A band-filling lower bound for the Hubbard model on the hexagonal close-packed lattice at n = 1

Spin-½ electrons move on an infinite three-dimensional lattice with sites A and B in each cell. Each cell's bonds, with the far end's cell offset in brackets, are of two types:
  α: A–B, B–A(1,0,0), B–A(0,1,0), B–A(0,0,1), B–A(1,0,1), B–A(0,1,1)
  β: A–A(1,0,0), B–B(1,0,0), A–A(0,1,0), B–B(0,1,0), A–A(1,−1,0), B–B(1,−1,0)
Each site has twelve bonds.

  H = −Σ_bonds t T_ij + Σ_sites U d_i,

with T_ij = Σ_σ (c†_iσ c_jσ + h.c.), n_i = n_i↑ + n_i↓ and d_i = n_i↑ n_i↓. Here t = 1 and U = 16. There is n = 1 electron per site, and e is the ground-state energy per site. How well does Pauli's principle for the Hubbard operators bound e?

Bounds are rounded outwards (lower ones down, upper ones up), and a tiny safety margin can shift even round values. Gaps and percentages come from the printed numbers.

All sites are equivalent, so a ground state averaged over lattice symmetries and spin rotations has ⟨n_iσ⟩ = 1/2. Split c_σ into ξ_σ = c_σ(1 − n_−σ) and η_σ = c_σ n_−σ. Their mean anticommutators are 1/2 and 1/2, with no cross term. On a site Σ_σ η†η = 2d and ξ†η = 0, so for any μ and λ, H − μN is a quadratic form in (ξ, η). Each level ε of the hopping matrix gives it the block [[ε − μ, ε − λ], [ε − λ, ε − μ + 8]]. Since 0 ≤ A†A ≤ {A, A†} for any sum A of these operators, the matching block of occupations lies between 0 and diag(1/2, 1/2). Its least energy f is the sum of the negative eigenvalues of that diagonal matrix times the form's block. They solve E² − τE + D = 0, with τ the product's trace and D its determinant. With both spins,
  e ≥ μ + 2 avg f(ε),
where avg is the mean over the levels.

At wave vector k the levels solve ε² + (4 cos k₁ + 4 cos k₂ + 4 cos(k₁ − k₂))ε − 6 cos k₃ + 2 cos 2k₁ + 4 cos(k₁ + k₂) − 2 cos(k₁ + k₃) − 2 cos(k₁ − k₃) + 2 cos 2k₂ − 2 cos(k₂ + k₃) − 2 cos(k₂ − k₃) + 4 cos(2k₁ − k₂) − 2 cos(k₁ − k₂ + k₃) − 2 cos(k₁ − k₂ − k₃) + 4 cos(k₁ − 2k₂) + 2 cos(2k₁ − 2k₂) = 0. Let w sum the products of t over the walks of j steps from A to each site. By j:
    1: 1 on B(−1,0,−1), A(−1,0,0), B(−1,0,0), A(−1,1,0), B(0,−1,−1), A(0,−1,0), B(0,−1,0), B(0,0,−1), B, A(0,1,0), A(1,−1,0), A(1,0,0). Σw² = 12.
    2: 12 on A; 4 on 18 sites; 3 on A(0,0,−1), A(0,0,1); 2 on 18 sites; 1 on 18 sites. Σw² = 540.
    3: 48 on A; 45 on 12 sites; 24 on 6 sites; 18 on 20 sites; 15 on 12 sites; 12 on 6 sites; 9 on 12 sites; 6 on 18 sites; 5 on 6 sites; 3 on 36 sites; 2 on 6 sites; 1 on 18 sites. Σw² = 42240.
    4: 540 on A; 360 on 12 sites; 288 on 6 sites; 240 on A(0,0,−1), A(0,0,1); 204 on 18 sites; 158 on 12 sites; 148 on 6 sites; 96 on 12 sites; 80 on 12 sites; 72 on 6 sites; 64 on 6 sites; 58 on 12 sites; 52 on 24 sites; 48 on 6 sites; 32 on 12 sites; 24 on 12 sites; 18 on 24 sites; 16 on 12 sites; 15 on A(0,0,−2), A(0,0,2); 12 on 24 sites; 8 on 18 sites; 6 on 18 sites; 4 on 36 sites; 2 on 12 sites; 1 on 18 sites. Σw² = 4038300.
The moment M_j = avg ε^j is (−1)^j w at the start, and M_2j = Σw². These and longer walks give M_1 = 0, M_2 = 12, M_3 = −48, M_4 = 540, M_5 = −4320, M_6 = 42240, M_7 = −403200 and M_8 = 4038300.

A site's |t| add up to 12, so x = ε/12 lies in [−1, 1], and any polynomial p(x) ≤ f there gives a bound. It suffices that p ≤ 0, p ≤ τ and p² − τp + D ≥ 0, which exact root isolation confirms. The mean of x^j is M_j/12^j.
  μ = 2.8, λ = 0: τ = ε + 1.2, D = 0.6ε − 3.64, p = −6.805x² + 6x − 1.479, and 2.8 + 2(−1.479 − 6.805 × 1/12) gives e ≥ −1.2922.
  μ = 2.8, λ = 0.6: τ = ε + 1.2, D = 0.9ε − 3.73, p = −0.356x⁴ − 4.084x³ − 7.312x² + 6.965x − 1.461, and 2.8 + 2(−1.461 − 7.312 × 1/12 − 4.084 × (−1/36) − 0.356 × 5/192) gives e ≥ −1.1324.
  μ = 4.5, λ = 0.5: τ = ε − 0.5, D = −4, p = −3.005x⁶ + 1.737x⁵ + 6.543x⁴ − 1.972x³ − 8.076x² + 6.716x − 2.281, and 4.5 + 2(−2.281 − 8.076 × 1/12 − 1.972 × (−1/36) + 6.543 × 5/192 + 1.737 × (−5/288) − 3.005 × 55/3888) gives e ≥ −1.1030.
For the last, with each entry rounded from its exact value:
ε | τ | D | roots | f | p
−12 | −12.500 | −4.000 | −12.812, 0.312 | −12.812 | −13.300
−9 | −9.500 | −4.000 | −9.904, 0.404 | −9.904 | −9.906
−6 | −6.500 | −4.000 | −7.066, 0.566 | −7.066 | −7.104
−3 | −3.500 | −4.000 | −4.408, 0.908 | −4.408 | −4.411
0 | −0.500 | −4.000 | −2.266, 1.766 | −2.266 | −2.281
3 | 2.500 | −4.000 | −1.108, 3.608 | −1.108 | −1.111
6 | 5.500 | −4.000 | −0.650, 6.150 | −0.650 | −0.772
9 | 8.500 | −4.000 | −0.447, 8.947 | −0.447 | −0.671
12 | 11.500 | −4.000 | −0.338, 11.838 | −0.338 | −0.338

Upper bounds come from trial states. Uncorrelated sites, filled at random so as to minimize just the on-site terms, have energy 0. A Hartree–Fock state in a doubled cell (local spins up to 0.47, hardly any net spin) gives e ≤ −0.4724. Separate rods holding 5/9 of the bonds, in matrix-product states of bond dimension 50, give e ≤ −0.3205. A gap is the distance from a lower bound to −0.4724, relative to the energy 0.4724 gained over the uncorrelated sites.

Higher degrees use longer walks:
highest degree allowed | μ | λ | lower bound | gap | seconds
2 | 2.8 | 0 | −1.2922 | 174% | 0.4
4 | 2.8 | 0.6 | −1.1324 | 140% | 0.3
6 | 4.5 | 0.5 | −1.1030 | 133% | 0.4
8 | 4.92 | 0.46 | −1.0796 | 129% | 0.4
12 | 4.86 | 0.46 | −1.0785 | 128% | 0.9
16 | 3.02 | 0.46 | −1.0782 | 128% | 2
24 | 3.86 | 0.46 | −1.0782 | 128% | 7

Bounding the two parts of H separately gives −2.6535 for the free band (at degree 24) and 0 for the on-site term, a gap of 462%. The table's last row closes 72% of that. With λ = μ, so that no multiple of ξ†η = 0 is added to H − μ Σ c†c, degree 24 gives −1.6098 in place of −1.0782.

Anderson's bound instead spreads one cell of H − μN over equivalent terms of an operator h on the sites A011 B100 A101 B101 A111 A201, numbered from 1, and takes its lowest level over all particle numbers. Sites are named by position, so B100 is site B of cell (1,0,0). The best weights, at μ = 9, round to
  h = −4.31(T_23 + T_25 + T_34 + T_45)/4 − 1.69(T_26 + T_46)/2 − 1.13(T_13 + T_15)/2 − 1.85 T_35 − 3.02(T_36 + T_56)/2 + 0.24 d_1 + 4.26(d_2 + d_4)/2 + 21.59(d_3 + d_5)/2 + 5.91 d_6 − 0.09 n_1 − 2.91(n_2 + n_4)/2 − 11.67(n_3 + n_5)/2 − 3.33 n_6.
With 0, 1, 2, … electrons the lowest levels are about 0.00, −9.37, −16.95, −18.69, −20.03, −20.957, −20.966, −20.964, −20.41, −18.96, −16.09, −10.81, −4.00. The proved minimum gives e ≥ [−20.9656 + 9 × 2]/2 = −1.4828. A separate certificate, not shown, has less rounded coefficients, and its own minimum over all particle numbers gives −1.4811.
Below, n varies, and new upper bounds are from mean-field states.
n | separate parts | degree 24 | cluster | upper bound
1/4 | −1.8040 | −1.7439 | −2.8537 | −1.5364
1/2 | −2.5480 | −2.2506 | −3.6268 | −1.5839
3/4 | −2.7601 | −2.0104 | −3.0126 | −1.2468
1 | −2.6535 | −1.0782 | −1.4811 | −0.4724
The cluster never beats the degree-24 bound here.

Result: −1.0782 ≤ e ≤ −0.4724, a gap of 128%. The lower bound comes from band filling at degree 16, by a separate certificate that is not shown.